Three lower bounds compared for a linear-plus-quadratic potential in two dimensions

(a) A particle in two dimensions has H = −∇² + V with V = r²/20 + r (ħ²/2m = 1). E₀ is its lowest energy with angular momentum ℓ = 1. Bound E₀ by a solvable potential, by a factorization and by Temple's inequality.
(b) As in (a), with V = r²/10 + r.

Bounds are rounded outwards (lower ones down, upper ones up), and energy variances are rounded up. Gaps, percentages and ratios of misses come from the rounded numbers as printed.

(a) Writing ψ = re^(iθ)f(r) makes f a radial function in 4 dimensions, with ∇²f = f″ + 3f′/r and weight r³.

The Coulomb potential V₀ = −3/r has levels eₙ = −9/(2n + 3)². Since
  r(V − V₀ − 18/5) = r³/20 + r² − 18r/5 + 3 = (r − 3/2)²(r/20 + 37/160) + (147/160)(r − 23/14)² ≥ 0
min–max gives E₀ ≥ −1 + 18/5 = 13/5.

For real W(r), integrating ‖f′ + Wf‖² by parts gives H = A†A + U, with A = d/dr + W and U = V + div W − W², where div W = W′ + 3W/r (it is enough to treat f that vanish near r = 0). As A†A ≥ 0, E₀ ≥ inf U, and a number lies under U if the difference can be written with no negative term. With W = br + a, U = (1/20 − b²)r² + (1 − 2ab)r + 4b − a² + 3a/r, and inf U is largest near a = 0.602 and b = 0.224. For W = r/5 + 3/5,
  div W = 4/5 + 9/(5r) and W² = r²/25 + 6r/25 + 9/25
  U = r²/100 + 19r/25 + 11/25 + 9/(5r)
  r(U − 223/80) = r³/100 + 19r²/25 − 939r/400 + 9/5 = (r − 3/2)²(r/100 + 79/100) + 9/400 ≥ 0
so E₀ ≥ 223/80 > 2.787.

Let E₁ be the next level in this sector. The Coulomb potential V₀ = −6/r has levels eₙ = −36/(2n + 3)². Since
  r(V − V₀ − 129/25) = r³/20 + r² − 129r/25 + 6 = (r − 2)²(r/20 + 1/5) + (r − 57/25)² + 1/625 ≥ 0
min–max gives E₁ ≥ −36/25 + 129/25 = 93/25 > 37/10. If E₁ ≥ ρ, then (H − E₀)(H − ρ) ≥ 0, so a state of mean energy η < ρ and variance σ² gives Temple's bounds η − σ²/(ρ − η) ≤ E₀ ≤ η.

For f = (1 + 2r)φ with φ = e^(−3r/2), (H − 3)f = (r³/10 + 41r²/20 − 19r/2 + 39/4 − 3/(2r))φ. Averaging over the normalized φ², ⟨rⁿ⁺¹⟩/⟨rⁿ⟩ = (n + 4)/3, so ⟨1/r²⟩ = 3/2, ⟨1/r⟩ = 1, ⟨r⟩ = 4/3, ⟨r²⟩ = 20/9, ⟨r³⟩ = 40/9, ⟨r⁴⟩ = 280/27, ⟨r⁵⟩ = 2240/81 and ⟨r⁶⟩ = 2240/27. Then
  ‖f‖² = ⟨4r² + 4r + 1⟩ = 80/9 + 16/3 + 1 = 137/9
  (f, (H − 3)f) = ⟨r⁴/5 + 21r³/5 − 339r²/20 + 10r + 27/4 − 3/(2r)⟩ = 56/27 + 56/3 − 113/3 + 40/3 + 27/4 − 3/2 = 179/108
  ‖(H − 3)f‖² = ⟨r⁶/100 + 41r⁵/100 + 921r⁴/400 − 37r³ + 5197r²/40 − 957r/5 + 1977/16 − 117/(4r) + 9/(4r²)⟩ = 112/135 + 4592/405 + 2149/90 − 1480/9 + 5197/18 − 1276/5 + 1977/16 − 117/4 + 27/8 = 3643/1296
so η = 3 + (179/108)/(137/9) = 5111/1644 and σ² = (3643/1296)/(137/9) − (179/1644)² < 0.173. Thus E₀ ≥ 5111/1644 − 0.173/(37/10 − 5111/1644) > 2.816.

So 2.816 ≤ E₀ ≤ 3.109, a gap of 9.5% of the height above the bottom of the well. Numerically (uncertified) E₀ ≈ 3.0691. On the same scale the lower bounds 2.600, 2.787 and 2.816 miss it by 15%, 9.2% and 8.2%, and the upper by 1.3%. Here Temple's inequality comes 0.2821/0.2531 ≈ 1.1 times closer than the factorization.

(b) The Coulomb potential V₀ = −3/r has levels eₙ = −9/(2n + 3)². Since
  r(V − V₀ − 11/3) = r³/10 + r² − 11r/3 + 3 = (r − 3/2)²(r/10 + 13/10) + r/120 + 3/40 ≥ 0
min–max gives E₀ ≥ −1 + 11/3 = 8/3.

With W = br + a, U = (1/10 − b²)r² + (1 − 2ab)r + 4b − a² + 3a/r, and inf U is largest near a = 0.514 and b = 0.316. For W = 3r/10 + 1/2,
  div W = 6/5 + 3/(2r) and W² = 9r²/100 + 3r/10 + 1/4
  U = r²/100 + 7r/10 + 19/20 + 3/(2r)
  r(U − 151/50) = r³/100 + 7r²/10 − 207r/100 + 3/2 = (r − 3/2)²(r/100 + 77/800) + (507/800)(r − 37/26)² ≥ 0
so E₀ ≥ 151/50 = 3.02.

The Coulomb potential V₀ = −6/r has levels eₙ = −36/(2n + 3)². Since
  r(V − V₀ − 16/3) = r³/10 + r² − 16r/3 + 6 = (r − 2)²(r/10 + 41/30) + (1/30)(r − 4)² ≥ 0
min–max gives E₁ ≥ −36/25 + 16/3 = 292/75 > 31/8.

For f = (1 + 2r)φ with φ = e^(−3r/2), (H − 3)f = (r³/5 + 21r²/10 − 19r/2 + 39/4 − 3/(2r))φ. Averaging over the normalized φ², ⟨rⁿ⁺¹⟩/⟨rⁿ⟩ = (n + 4)/3, so ⟨1/r²⟩ = 3/2, ⟨1/r⟩ = 1, ⟨r⟩ = 4/3, ⟨r²⟩ = 20/9, ⟨r³⟩ = 40/9, ⟨r⁴⟩ = 280/27, ⟨r⁵⟩ = 2240/81 and ⟨r⁶⟩ = 2240/27. Then
  ‖f‖² = ⟨4r² + 4r + 1⟩ = 80/9 + 16/3 + 1 = 137/9
  (f, (H − 3)f) = ⟨2r⁴/5 + 22r³/5 − 169r²/10 + 10r + 27/4 − 3/(2r)⟩ = 112/27 + 176/9 − 338/9 + 40/3 + 27/4 − 3/2 = 511/108
  ‖(H − 3)f‖² = ⟨r⁶/25 + 21r⁵/25 + 61r⁴/100 − 36r³ + 653r²/5 − 3831r/20 + 1977/16 − 117/(4r) + 9/(4r²)⟩ = 448/135 + 3136/135 + 854/135 − 160 + 2612/9 − 1277/5 + 1977/16 − 117/4 + 27/8 = 11629/2160
so η = 3 + (511/108)/(137/9) = 5443/1644 and σ² = (11629/2160)/(137/9) − (511/1644)² < 0.258. Thus E₀ ≥ 5443/1644 − 0.258/(31/8 − 5443/1644) > 2.853.

So 3.020 ≤ E₀ ≤ 3.311, a gap of 9.0% of the height above the bottom of the well. Numerically (uncertified) E₀ ≈ 3.2454. On the same scale the lower bounds 2.666, 3.020 and 2.853 miss it by 18%, 6.9% and 12%, and the upper by 2.0%. Here the factorization comes 0.3924/0.2254 ≈ 1.7 times closer than Temple's inequality.